Bounds on the spin states of ions of spin 1/2 and 1 joined by two ligands at 95°

The cluster has seven orbitals and 11 electrons, with model parameters in eV:
- ion A: orbital d₁ at ε = −4; U = 8
- ligands L and M: orbitals x and y at ε = −6; U = 4, J = 1.2
- ion B: orbitals d₁ and d₂ at ε = −10; U = 8, J = 1
Each atom has Σ εᵢnᵢ + U Σ nᵢ↑nᵢ↓, plus Kanamori's (U − 5J/2)nᵢnⱼ − 2J Sᵢ·Sⱼ + J(c†ᵢ↑c†ᵢ↓cⱼ↓cⱼ↑ + h.c.) for each pair of its orbitals. The hopping −t Σσ (c†ᵢσ cⱼσ + h.c.) has t = 0.74 for A(d₁)–L(x) and A(d₁)–M(x); t = −0.74 for B(d₁)–L(x) and B(d₁)–M(x); t = 0.68 for A(d₁)–L(y), B(d₁)–L(y), A(d₁)–M(y) and B(d₁)–M(y); t = −0.1 for A(d₁)–B(d₁).

E(S) is this finite model's lowest energy with total spin S, measured from −43 eV, the rounded minimum without hopping. Which spin is lowest, and how much of the Hilbert space does a proof need?

Bounds are rounded outwards (lower ones down, upper ones up, after a tiny safety margin that can shift even round values). Differences and percentages come from the printed numbers.

Write n(s) for an atom with n electrons and spin s. The atomic multiplets used below are
- A: 0(0) at 0; 1(1/2) at −4; 2(0) at 0
- L and M: 2(1) at −11.6; 2(0) at −9.2 and −6.8; 3(1/2) at −12; 4(0) at −12
- B: 1(1/2) at −10; 2(1) at −15; 2(0) at −13; 3(1/2) at −11

Sort the states of spin S into classes by the multiplet on each atom, merging classes that differ by a symmetry of the bond pattern. If a state's parts have lengths xₖ, then ⟨H⟩ ≥ Σ fₖxₖ² − 2Σ τₖₗxₖxₗ, where fₖ is class k's atomic energy and τₖₗ, for l < k, is the norm of the hopping between two classes. So this comparison matrix's lowest eigenvalue bounds E(S) from below. H also conserves the parity of the electron count in each of {A(d₁), L(x), L(y), M(x), M(y), B(d₁)} and B(d₂), so each parity sector can have its own matrix, and E(S) is at least the least of their bounds. Numerically a lowest state lies in (even, odd) for S = 1/2 and 3/2. There the matrix has 11 classes for S = 1/2 and five classes for S = 3/2.

class | A L M B | f | τ to earlier rows, S = 1/2 | τ to earlier rows, S = 3/2 | x² at the bound, S = 3/2 | true weight
1 | 1(1/2) 4(0) 4(0) 2(1) | 0 | – | – | 0.803 | 0.824
2 | 1(1/2) 4(0) 4(0) 2(0) | 2 | – | no such state | – | –
3 | 1(1/2) 4(0) 3(1/2) 3(1/2) | 4 | 1.42 to 1, 1.42 to 2 | 1.42 to 1 | 0.092 | 0.084
4 | 2(0) 4(0) 3(1/2) 2(1) | 4 | 1.42 to 1, 0.100 to 3 | 1.42 to 1, 0.100 to 3 | 0.092 | 0.084
5 | 2(0) 4(0) 3(1/2) 2(0) | 6 | 1.42 to 2, 0.100 to 3 | no such state | – | –
6 | 0(0) 4(0) 4(0) 3(1/2) | 8 | 0.122 to 1, 0.0707 to 2, 2.01 to 3 | no such state | – | –
7 | 2(0) 3(1/2) 3(1/2) 3(1/2) | 8 | 1.42 to 3, 1.23 to 4, 1.23 to 5 | 1.42 to 3, 1.42 to 4 | 0.009 | 0.004
8 | 2(0) 4(0) 2(1) 3(1/2) | 8.4 | 1.00 to 3, 0.502 to 4, 0.870 to 5 | 1.00 to 3, 1.00 to 4 | 0.004 | 0.004
9 | 2(0) 4(0) 4(0) 1(1/2) | 9 | 0.122 to 1, 0.0707 to 2, 1.74 to 4, 1.00 to 5 | no such state | – | –
10 | 2(0) 4(0) 2(0) 3(1/2) | 10.8 | 1.00 to 3, 0.870 to 4, 0.502 to 5 | no such state | – | –
11 | 2(0) 4(0) 2(0) 3(1/2) | 13.2 | 1.00 to 3, 0.870 to 4, 0.502 to 5 | no such state | – | –

With their entries unrounded, the matrices' lowest eigenvalues are at least −1.2309 and −0.9628. Next, keep all states below a cut in f. Alone they give an upper bound. Keeping their coupling to the rest, whose own block is replaced by floors from its comparison matrix, gives a lower bound. For S = 3/2 the cuts keep 1, 1, 13, 25 and 31 of 35 states. The last row is a verified diagonalization, and the others took 0.3 s in all.

method | E(1/2) | E(3/2)
classes by charge alone | ≥ −1.5999 | ≥ −0.9885
classes by multiplet | ≥ −1.4143 | ≥ −0.9885
classes by multiplet and parity | ≥ −1.2309 | ≥ −0.9628
cut at 1 eV | [−1.231, 0.001] | [−0.963, 0.001]
cut at 3 eV | [−1.231, 0.001] | [−0.963, 0.001]
cut at 6 eV | [−0.9090, −0.8350] | [−0.9066, −0.8370]
cut at 10 eV | [−0.9010, −0.8802] | [−0.9066, −0.9065]
cut at 16 eV | [−0.9010, −0.9009] | [−0.9066, −0.9065]
all states | [−0.90098, −0.90097] | [−0.90653, −0.90652]

For S = 3/2 the multiplet bound in the sector shown misses the last row's upper end by 0.05628 eV, or 6.2% of |E(3/2)|, which measures the gain from hopping. Making the true state's couplings between classes all negative changes nothing, so the slack comes from its parts not attaining the norms and floors. The ground state is a quartet, and the doublet is 5.54 to 5.56 meV higher. Given its upper bound, the rows down to the cut at 10 eV already exclude the other spin shown. Comparing the bounds by multiplet and parity with each other would wrongly favour S = 1/2.

With every hopping scaled, the bound by multiplet and parity and a numerical eigenvector give these brackets.

factor | E(1/2) | E(3/2) | width/|E(3/2)|
0.25 | [−0.0652, −0.0627] | [−0.06326, −0.06265] | 0.97%
0.5 | [−0.274, −0.244] | [−0.2513, −0.2450] | 2.6%
1.5 | [−2.852, −1.826] | [−2.013, −1.843] | 9.2%
2 | [−4.819, −2.913] | [−3.270, −2.945] | 11%